The order of the low levels of BeH₃⁵⁺ (triangle with a long tail, R = 1.25 bohr)

Two electrons move in the continuum around fixed nuclei: H(1), H(2) and Be form an equilateral triangle of side R, and H(3) is a distance 2R beyond Be, on the line from the triangle's centre, where R = 1.25. In atomic units Ĥ = h₁ + h₂ + 1/r₁₂, with h = −∇²/2 − 1/r_H(1) − 1/r_H(2) − 4/r_Be − 1/r_H(3). Energies omit the nuclear repulsion, 1/1.25 + 2·4/1.25 + 4/2.5 + 2·1/3.637 ≈ 9.350. The point group is C2v, with H(1) at (0, 0.63, −1.13), H(2) at (0, −0.63, −1.13), Be at (0, 0, −0.05) and H(3) at (0, 0, 2.45). Levels are numbered 1¹A₁, 2¹A₁, … in each sector. How much of their order can be proved?

Bounds are rounded outwards (lower ones down, upper ones up). Gaps come from the printed numbers.

The states of h below −1.87 are counted by the eigenvalues above 1 of its Birman–Schwinger kernel. Expanding that in 1540 Sturmians, with a bound on the rest, shows that eigenvalue number 15 is at most 0.94, so there are only 14: 7×a₁ + 3×b₂ + 3×b₁ + a₂. Gaussian orbitals |i⟩ approximate those, and 6×a₁ + 4×b₂ + 3×b₁ + a₂ more allow for correlation. Bounds on their residuals prove h ≥ Σ eᵢ|i⟩⟨i| − 1.87(1 − P), where P projects on all 28. These are the main ones used below, with their radius about the centre of charge, their mean inverse distance from each kind of centre (which shows where they sit) and their e:

orbital | √⟨r²⟩ | ⟨1/r_H(1)⟩ | ⟨1/r_Be⟩ | ⟨1/r_H(3)⟩ | e
1a₁ | 0.439 | 0.81 | 3.99 | 0.40 | −10.010
2a₁ | 1.29 | 1.28 | 1.11 | 0.30 | −4.581
1b₂ | 1.24 | 0.92 | 1.06 | 0.35 | −3.948
1b₁ | 1.22 | 0.71 | 1.10 | 0.36 | −3.718
3a₁ | 1.4 | 0.51 | 1.06 | 0.55 | −3.536
4a₁ | 2.1 | 0.52 | 0.60 | 0.81 | −2.548

Without repulsion a configuration has its bare energy, the sum of its e. A state with an electron outside P is only known to lie above −10.010 − 1.87 = −11.880, a ceiling on every bound from these orbitals. Bazley's projection restores part of the repulsion: by Cauchy–Schwarz, 1/r₁₂ is at least the operator that is (Q r₁₂ Q)⁻¹ on a set Q of configurations and 0 elsewhere, so that replacement lowers every level. Here Q holds all 784 products, and the true Ĥ in the same space gives upper bounds (13 s). Each gap is relative to the level's distance below the one-electron ion at −10.009.

level | leading configuration (uncertified) | its bare energy | lower | upper | gap
1¹A₁ | (1a₁)² 98% | −10.010 − 10.010 = −20.020 | −17.868 | −17.670 | 2.6%
1³A₁ | 1a₁ 2a₁ 98% | −10.010 − 4.581 = −14.591 | −13.718 | −13.704 | 0.38%
2¹A₁ | 1a₁ 2a₁ 96% | −10.010 − 4.581 = −14.591 | −13.594 | −13.545 | 1.4%
1³B₂ | 1a₁ 1b₂ 97% | −10.010 − 3.948 = −13.958 | −13.060 | −13.048 | 0.39%
1¹B₂ | 1a₁ 1b₂ 95% | −10.010 − 3.948 = −13.958 | −12.979 | −12.953 | 0.88%
1³B₁ | 1a₁ 1b₁ 97% | −10.010 − 3.718 = −13.728 | −12.814 | −12.800 | 0.50%
2³A₁ | 1a₁ 3a₁ 95% | −10.010 − 3.536 = −13.546 | −12.766 | −12.755 | 0.40%
1¹B₁ | 1a₁ 1b₁ 94% | −10.010 − 3.718 = −13.728 | −12.727 | −12.696 | 1.2%
3¹A₁ | 1a₁ 3a₁ 90% | −10.010 − 3.536 = −13.546 | −12.680 | −12.644 | 1.4%
3³A₁ | 1a₁ 4a₁ 92% | −10.010 − 2.548 = −12.558 | −12.033 | −12.007 | 1.3%
4¹A₁ | 1a₁ 4a₁ 90% | −10.010 − 2.548 = −12.558 | −12.014 | −11.980 | 1.7%

The same calculation puts every other level at −11.915 or above, so exactly 6·1 + 5·3 = 21 states lie lower, counting each level's spin and spatial degeneracy. The proved order is 1¹A₁ < 1³A₁ < 2¹A₁ < 1³B₂ < 1¹B₂ < 1³B₁ < 2³A₁ < 1¹B₁ < 3¹A₁ < {3³A₁, 4¹A₁}, with overlapping enclosures in braces. Repulsion puts 2³A₁ below 1¹B₁, although 1a₁ 3a₁ starts 0.182 above 1a₁ 1b₁.

Separate Temple–Lehmann bounds with correlated Gaussians narrow 1¹A₁ to [−17.6821232, −17.6821012], 1³A₁ to [−13.707650, −13.707496], 2¹A₁ to [−13.55417, −13.55376], 1³B₂ to [−13.049964, −13.049658] and 3¹A₁ to [−12.6516, −12.6504].

Where one configuration makes up at least half of both a triplet and a singlet of the same symmetry, the best of these enclosures test Hund's rule. The means are those of the pure configuration in each spin:

configuration | levels | ⟨r₁₂⟩ | ⟨1/r₁₂⟩ | singlet − triplet | lower level
1a₁ 2a₁ | 1³A₁, 2¹A₁ | 1.26, 1.20 | 0.919, 1.11 | [0.153326, 0.153890] | triplet
1a₁ 1b₂ | 1³B₂, 1¹B₂ | 1.24, 1.16 | 0.957, 1.11 | [0.070658, 0.096964] | triplet
1a₁ 1b₁ | 1³B₁, 1¹B₁ | 1.22, 1.14 | 0.980, 1.15 | [0.073, 0.118] | triplet
1a₁ 3a₁ | 2³A₁, 3¹A₁ | 1.42, 1.38 | 0.841, 1.02 | [0.1034, 0.1156] | triplet
1a₁ 4a₁ | 3³A₁, 4¹A₁ | 2.05, 2.05 | 0.572, 0.595 | [−0.007, 0.053] | undecided